Ising model on the square-hexagon-dodecagon lattice, with J₁, J₁′, J₂ and h

The infinite square-hexagon-dodecagon lattice has sites (1,−4), (3,−4), (4,−3), (4,−1), (−4,1), (3,1), (4,2), (−4,3), (1,3), (−3,4), (−1,4), (2,4), repeated with periods (5,5) and (−5,10), with metric R² = x² + xy + y². Each site has a spin σ = ±1, and H = Σ J σᵢσⱼ − Σ h σᵢ, counting each pair once, with couplings labelled by symmetry class.

class | R² | example | pairs per site
1 | 3 | (3,1) to (4,2) | 1/2
1′ | 3 | (4,−1) to (3,1) | 1/2
2 | 4 | (3,1) to (1,3) | 1/2

Bound the ground-state energy per site, E₀, for (J₁, J₁′, J₂, h) = (4, −2, 2, 5), (−6, 3, 2, 4), (10, −11, 10, 3) and (6, −5, −2, 2).

With spatial averages M = ⟨σ⟩ and C = ⟨σᵢσⱼ⟩, the energy per site is E = (1/2)J₁C₁ + (1/2)J₁′C₁′ + (1/2)J₂C₂ − hM. An inequality that holds in every state of a small cluster can be averaged over all the cluster's symmetry images. That makes it a linear constraint on these moments in any configuration, periodic or not. Below, a, b, c, … are the values on a cluster's sites, in order, and brackets give the classes of their pairs. Each step adds a constraint that the last optimum violates, and minimizes E again. The steps were picked from a wider search, with the final certificate known.

For (4, −2, 2, 5), E = −5M + 2C₁ − C₁′ + C₂. Term by term, E ≥ −9 at the moments (M, C₁, C₁′, C₂) = (1, −1, 1, −1).
On the pair a (3,1), b (4,2) [in class 1], L₁ = ⟨(1−a)(1−b)⟩ = 1 − 2M + C₁ ≥ 0. It was −2 at the last optimum; now linear programming gives E ≥ −5 at (1, 1, 1, −1).
On (3,1), (1,3) [in class 2], L₂ = ⟨(1−a)(1−b)⟩ = 1 − 2M + C₂ ≥ 0. It was −2; now E ≥ −4 at (0, −1, 1, −1).
On the regular hexagon a (3,1), b (4,−1), c (6,−2), d (7,−1), e (6,1), f (4,2) [bc, de, fa in class 1; ab, cd, ef in 1′], one of a = b, b ≠ c, c = d, d ≠ e, e = f, f ≠ a must fail. Their failure rates obey 3(1 − C₁′)/2 + 3(1 + C₁)/2 ≥ 1, or L₃ = 4 + 3C₁ − 3C₁′ ≥ 0. It was −2; now E ≥ −11/3 at (1/3, −1/3, 1, −1/3).
The certificate is E + 11/3 = (3/2)L₁ + L₂ + (1/6)L₃ + (1/2)(1 − C₁′), in which no term is negative. From above, a search of periodic cells suggests σ = −1 only where x − y ≡ 7, 8 mod 15 (12-site cell). Per cell 4 of 6, 0 of 6 and 4 of 6 pairs are antiparallel, which matches the optimum, so E₀ = −11/3.
Relative to the ordering energy (a uniformly random configuration’s energy minus this one’s), 11/3, the gap went 145%, 36%, 9.1%, 0, and dropping one constraint reopens it to 73% (L₁), 36% (L₂) or 9.1% (L₃). For general couplings the multipliers are (h − J₂)/2 on L₁, J₂/2 on L₂, (J₁ + J₂ − h)/6 on L₃ and (h − J₁ − J₁′ − J₂)/2 on (1 − C₁′). Varying h alone, the proof holds for 4 ≤ h ≤ 6. Below 4 the structure is beaten by σ = −1 only at (4,−1), (3,1), (8,1), (−3,4), (2,4), (1,6), with periods (5,5), (−5,10) (12-site cell), with moments (0, −1, 1/3, −1). Above 6 it is beaten by σ = +1 everywhere, with moments (1, 1, 1, 1).

For (−6, 3, 2, 4), E = −4M − 3C₁ + (3/2)C₁′ + C₂. With L₁ to L₃, E ≥ −15/2 at (1, 1, −1, 1).
On (4,−1), (3,1) [in class 1′], L₄ = ⟨(1−a)(1−b)⟩ = 1 − 2M + C₁′ ≥ 0. It was −2; now E ≥ −11/2 at (0, 1, −1, −1).
On the regular hexagon a (3,1), b (4,2), c (6,1), d (7,−1), e (6,−2), f (4,−1) [ab, cd, ef in 1; bc, de, fa in 1′], one of a = b, b ≠ c, c = d, d ≠ e, e = f, f ≠ a must fail. Their failure rates obey 3(1 − C₁)/2 + 3(1 + C₁′)/2 ≥ 1, or L₅ = 4 − 3C₁ + 3C₁′ ≥ 0. It was −2; now E ≥ −31/6 at (1/3, 1, −1/3, −1/3).
The certificate is E + 31/6 = L₂ + L₄ + (1/6)L₅ + (5/2)(1 − C₁). Take σ = −1 only at (3,1), (8,1), (4,2), (−1,4), with periods (5,5), (−5,10) (12-site cell). Per cell 0 of 6, 4 of 6 and 4 of 6 pairs are antiparallel, which matches the optimum, so E₀ = −31/6.
Relative to the ordering energy, 31/6, the gap went 45%, 6.5%, 0, and dropping one constraint reopens it to 26% (L₂), 26% (L₄) or 6.5% (L₅). As C₁′ = −1/3 + (1/3)L₅ − (1 − C₁), any configuration within ε of E₀ has −1/3 − (2/5)ε ≤ C₁′ ≤ −1/3 + 2ε.

For (10, −11, 10, 3), E = −3M + 5C₁ − (11/2)C₁′ + 5C₂. With L₁ to L₅, E ≥ −73/6 at (0, −1/3, 1, −1).
The certificate is E + 73/6 = (3/2)L₂ + (5/3)L₃ + (1/2)(1 − C₁′) + (7/2)(1 + C₂). Take σ = −1 only where x − y ≡ 2, 5, 10, 13, 22, 23 mod 30 (24-site cell). Per cell 8 of 12, 0 of 12 and 12 of 12 pairs are antiparallel, which matches the optimum, so E₀ = −73/6.
Relative to the ordering energy, 73/6, dropping one constraint reopens the gap to 8.2% (L₂) or 27% (L₃). For general couplings the multipliers are h/2 on L₂, J₁/6 on L₃, (−J₁ − J₁′)/2 on (1 − C₁′) and (J₂ − h)/2 on (1 + C₂). Varying h alone, the proof holds for 0 ≤ h ≤ 10. Above 10 the structure is beaten by σ = −1 only where x − y ≡ 7, 8 mod 15 (12-site cell), with moments (1/3, −1/3, 1, −1/3).

For (6, −5, −2, 2), E = −2M + 3C₁ − (5/2)C₁′ − C₂. With L₁ to L₅, E ≥ −31/6 at (1/3, −1/3, 1, 1).
The certificate is E + 31/6 = L₁ + (2/3)L₃ + (1/2)(1 − C₁′) + (1 − C₂). Take σ = −1 only at (1,−4), (3,−4), (−1,−3), (4,−3), (−3,−1), (4,−1), (−4,1), (3,1), (−4,3), (1,3), (−3,4), (−1,4), with periods (15,0), (0,15) (36-site cell). Per cell 12 of 18, 0 of 18 and 0 of 18 pairs are antiparallel, which matches the optimum, so E₀ = −31/6.
Relative to the ordering energy, 31/6, dropping one constraint reopens the gap to 26% (L₁) or 26% (L₃). The simpler choice of σ = −1 only at (4,2), (−3,4), (−1,4), (2,4), (1,6), (1,8), with periods (5,5), (−5,10) (12-site cell) has moments (0, −1, 1/3, 1), so the certificate's nonzero term is 1 − C₁′ = 2/3, and it lies (1/2)·(2/3) = 1/3 above the lower bound.

The searches whose results were kept took 0.2 s.